The first gap of the optical superlattice 2.5 cos 2x − 1.5 cos 6x

An atom on the infinite line has H = −d²/dx² + V with V = 2.5 cos 2x − 1.5 cos 6x, of period π, in recoil units. Bound the gap between bands 1 and 2.

Bounds are rounded outwards (lower ones down, upper ones up). Percentages, and bounds on the gap for this V, come from the printed numbers.

V is even, so by Floquet theory gap n lies between the levels aₙ and bₙ that grow out of cos nx and sin nx. Here they are a₁ and b₁, of antiperiod π. Subdividing the period proves V ≥ v = −2.92, against −4 from the amplitudes alone.

a₁ is the lowest level among cos x, cos 3x, cos 5x, …, where
V cos x = 1.25 cos x + 1.25 cos 3x − 0.75 cos 5x − 0.75 cos 7x
V cos 3x = 1.25 cos x − 0.75 cos 3x + 1.25 cos 5x − 0.75 cos 9x
V cos 5x = −0.75 cos x + 1.25 cos 3x + 1.25 cos 7x − 0.75 cos 11x
Twice the mean of f(H − E)g, for f and g up to cos 5x, is the matrix

  [2.25 − E, 1.25, −0.75]
  [1.25, 8.25 − E, 1.25]
  [−0.75, 1.25, 25 − E]

At E = 1.958 its pivots in Gaussian elimination (exact in sign) are 0.292, 0.941 and −0.0296. As one is negative, min–max gives a₁ < 1.958. On the omitted waves H − E ≥ q² + v − E, where q ≥ 7 is the wave number. So the Schur complement is at least the matrix minus Σ uuᵀ/(q² + v − E), with u each wave's column of couplings. For the lower bound take E = 1.947:

omitted | u | denominator
cos 7x | (−0.75, 0, 1.25) | 49 − 2.92 − 1.947 = 44.133
cos 9x | (0, −0.75, 0) | 81 − 2.92 − 1.947 = 76.133
cos 11x | (0, 0, −0.75) | 121 − 2.92 − 1.947 = 116.133

The entries that change are
(1, 1): 0.303 − 0.5625/44.133 ≈ 0.2902544
(1, 3): −0.75 + 0.9375/44.133 ≈ −0.7287574
(2, 2): 6.303 − 0.5625/76.133 ≈ 6.2956116
(3, 3): 23.053 − 1.5625/44.133 − 0.5625/116.133 ≈ 23.0127521

The pivots become 0.290, 0.912 and 0.0757. As none is negative, a₁ ≥ 1.947.

b₁ is the lowest level among sin x, sin 3x, sin 5x, …, where
V sin x = −1.25 sin x + 1.25 sin 3x + 0.75 sin 5x − 0.75 sin 7x
V sin 3x = 1.25 sin x + 0.75 sin 3x + 1.25 sin 5x − 0.75 sin 9x
V sin 5x = 0.75 sin x + 1.25 sin 3x + 1.25 sin 7x − 0.75 sin 11x
Up to sin 5x the matrix is

  [−0.25 − E, 1.25, 0.75]
  [1.25, 9.75 − E, 1.25]
  [0.75, 1.25, 25 − E]

At E = −0.417 its pivots are 0.167, 0.811 and −1.44. As one is negative, b₁ < −0.417. For the lower bound take E = −0.431:

omitted | u | denominator
sin 7x | (−0.75, 0, 1.25) | 49 − 2.92 + 0.431 = 46.511
sin 9x | (0, −0.75, 0) | 81 − 2.92 + 0.431 = 78.511
sin 11x | (0, 0, −0.75) | 121 − 2.92 + 0.431 = 118.511

The entries that change are
(1, 1): 0.181 − 0.5625/46.511 ≈ 0.1689061
(1, 3): 0.75 + 0.9375/46.511 ≈ 0.7701565
(2, 2): 10.181 − 0.5625/78.511 ≈ 10.1738354
(3, 3): 25.431 − 1.5625/46.511 − 0.5625/118.511 ≈ 25.3926594

The pivots become 0.169, 0.923 and 0.434. As none is negative, b₁ ≥ −0.431.

So 2.364 ≤ a₁ − b₁ ≤ 2.389. With other numbers of waves in each sector:

waves | b₁ | a₁ | uncertainty/gap | time
1 | [−0.53, −0.24] | [1.84, 2.26] | 30% | 3 ms
2 | [−0.432, −0.403] | [1.939, 2.001] | 3.8% | 2 ms
3 | [−0.431, −0.417] | [1.947, 1.958] | 1.1% | 2 ms
4 | [−0.43003, −0.42987] | [1.94770, 1.94810] | 0.024% | 2 ms
5 | [−0.4300230, −0.4300198] | [1.947721, 1.947733] | 0.00064% | 2 ms

The gap therefore lies in [2.3777408, 2.3777560].

A band's Wannier function is centred on x = 0 if its two edges have the same parity, and on π/2 otherwise (Kohn, Zak). Certified with up to 24 waves, and rounded outwards:

band | bottom | top | centre
1 | a₀ ≥ −0.70 | b₁ ≤ −0.43 | π/2
2 | a₁ ≥ 1.94 | b₂ ≤ 3.67 | π/2
3 | a₂ ≥ 4.63 | a₃ ≤ 8.43 | 0

Changing one amplitude:

amplitude of cos 6x | a₁ − b₁
1.5 | [2.49, 2.50]
0 | [2.44, 2.45]
−0.75 | [2.40, 2.41]
−1.5 | [2.37, 2.38]
−3 | [2.30, 2.31]
−4.5 | [2.23, 2.24]